A waveguide of width 2 with two bulges

x | 0 | 6 | 8 | 9 | 12 | 13 | 17 | 23 | 29 | 31
ceiling | 2 | 2 | 3 | 1 | 1 | 0 | 0 | −1 | −5 | −5
floor | 0 | −2 | −1 | −2 | −3 | −4 | −3 | −4 | −6 | −7

Two hard walls run straight between these heights, and level beyond them. Bound the eigenvalues λₙ of −∇² below the continuum.

Bounds are rounded outwards (lower ones down, upper ones up), and all levels with the potential V are rounded down. Gaps and percentages come from the printed numbers.

The continuum's edge is π²/4 = 2.467401. A cross-section of width w costs at least V = π²/w², so the lowest level of −f″ + Vf is a lower bound. Trial states f(x) times the local transverse ground state instead see W = V + (π²(a² + ab + b²)/3 + (a − b)²/4)/w², where a and b are the floor's and ceiling's slopes. So every level of −f″ + Wf is an upper bound (Born–Huang).

x | w | a, b | Ww²
0 to 6 | 2 to 4 | −1/3, 0 | 28π²/27 + 1/36 = 10.26
6 to 8 | 4 | 1/2, 1/2 | 5π²/4 = 12.34
8 to 9 | 4 to 3 | −1, −2 | 10π²/3 + 1/4 = 33.15
9 to 12 | 3 to 4 | −1/3, 0 | 28π²/27 + 1/36 = 10.26
12 to 13 | 4 | −1, −1 | 2π² = 19.74
13 to 17 | 4 to 3 | 1/4, 0 | 49π²/48 + 1/64 = 10.09
17 to 23 | 3 | −1/6, −1/6 | 37π²/36 = 10.14
23 to 29 | 3 to 1 | −1/3, −2/3 | 34π²/27 + 1/36 = 12.46
29 to 31 | 1 to 2 | −1/2, 0 | 13π²/12 + 1/16 = 10.75

At the energy edge − κ², the solution that decays on the left starts with f′/f = κ. By Sturm, a level lies lower exactly if f has a node or ends with f′/f < −κ. In unit steps, integrate with each step's least V at κ = 1.4, and with its largest W at κ = 1.2. The integration carries unrounded values.

to x | w there | least V | f′/f | largest W | f′/f
1 | 7/3 | 1.813 | 1.166 | 2.566 | 1.237
2 | 8/3 | 1.388 | 0.970 | 1.885 | 0.969
3 | 3 | 1.097 | 0.807 | 1.443 | 0.720
4 | 10/3 | 0.888 | 0.667 | 1.140 | 0.489
5 | 11/3 | 0.734 | 0.542 | 0.924 | 0.253
6 | 4 | 0.617 | 0.425 | 0.763 | −0.029
7 | 4 | 0.617 | 0.376 | 0.771 | −0.319
8 | 4 | 0.617 | 0.354 | 0.771 | −0.923
9 | 3 | 0.617 | 0.342 | 3.683 | 1.232
10 | 10/3 | 0.888 | 0.522 | 1.140 | 0.613
11 | 11/3 | 0.734 | 0.493 | 0.924 | 0.309
12 | 4 | 0.617 | 0.406 | 0.763 | 0.014
13 | 4 | 0.617 | 0.368 | 1.234 | 0.205
14 | 15/4 | 0.617 | 0.349 | 0.718 | −0.115
15 | 7/2 | 0.702 | 0.401 | 0.824 | −0.381
16 | 13/4 | 0.806 | 0.493 | 0.955 | −0.747
17 | 3 | 0.934 | 0.606 | 1.121 | −2.375
18 | 3 | 1.097 | 0.730 | 1.127 | node
19 | 3 | 1.097 | 0.759 | 1.127 | –
20 | 3 | 1.097 | 0.766 | 1.127 | –
21 | 3 | 1.097 | 0.767 | 1.127 | –
22 | 3 | 1.097 | 0.768 | 1.127 | –
23 | 3 | 1.097 | 0.768 | 1.127 | –
24 | 8/3 | 1.097 | 0.768 | 1.752 | –
25 | 7/3 | 1.388 | 0.910 | 2.288 | –
26 | 2 | 1.813 | 1.116 | 3.114 | –
27 | 5/3 | 2.467 | 1.381 | 4.484 | –
28 | 4/3 | 3.553 | 1.733 | 7.007 | –
29 | 1 | 5.552 | 2.239 | 12.456 | –
30 | 3/2 | 4.386 | 1.974 | 10.755 | –
31 | 2 | 2.467 | 1.429 | 4.780 | –

The first ends above −1.4 with no node, so no level is below 0.5074. The second has a node, so λ₁ ≤ 1.028. These and finer steps give these levels, where with V only the first is a bound:

step | levels with V | with W
1 | 0.7131, 0.8131, 1.043, 1.175, 1.283, 1.468, 1.644, 1.844, 2.077, 2.294 | 0.9991, 1.059, 1.223, 1.374, 1.635, 1.693, 2.013, 2.313, 2.4340
1/4 | 0.7532, 0.8405, 1.092, 1.206, 1.324, 1.513, 1.708, 1.911, 2.145, 2.3759 | 0.9566, 1.002, 1.198, 1.333, 1.561, 1.627, 1.951, 2.175, 2.360
1/32 | 0.7657, 0.8498, 1.105, 1.217, 1.338, 1.526, 1.728, 1.933, 2.166, 2.4006 | 0.9449, 0.9875, 1.189, 1.322, 1.538, 1.613, 1.932, 2.140, 2.338

Cutting off a lead 1.5 widths down with a Robin wall of coefficient κ leaves a tail that costs at least its threshold minus κ². So λₙ is at least the smaller of that and the cut region's n-th level, which finite elements bound by Lehmann–Goerisch. The same functions, with tails that decay at the rate κ, give upper bounds. Binding is the edge minus the upper bound.

n | κ | lower | upper | binding/edge | gap/binding
1 | 1.257 | 0.885626 | 0.885630 | 64.1% | 0.00025%
2 | 1.24 | 0.928495 | 0.928499 | 62.4% | 0.00026%
3 | 1.145 | 1.15540 | 1.15542 | 53.2% | 0.0015%
4 | 1.085 | 1.28802 | 1.28804 | 47.8% | 0.0017%
5 | 1.011 | 1.44492 | 1.44495 | 41.4% | 0.0029%
6 | 0.9494 | 1.56567 | 1.56568 | 36.5% | 0.0011%
7 | 0.794 | 1.83678 | 1.83680 | 25.6% | 0.0032%
8 | 0.6725 | 2.01501 | 2.01504 | 18.3% | 0.0066%
9 | 0.4856 | 2.23153 | 2.23154 | 9.56% | 0.0042%
10 | 0.02831 | 2.466583 | 2.466596 | 0.033% | 1.6%

Neumann cuts at x = 0 and 31 leave level 11 at or above 2.649, so exactly ten levels lie below the edge. Of the binding energies of the first nine, in steps of 1/32, V gives 108%, 105%, 104%, 106%, 110%, 104%, 117%, 118% and 128%, and W gives 96%, 96%, 97%, 97%, 91%, 95%, 85%, 72% and 55%.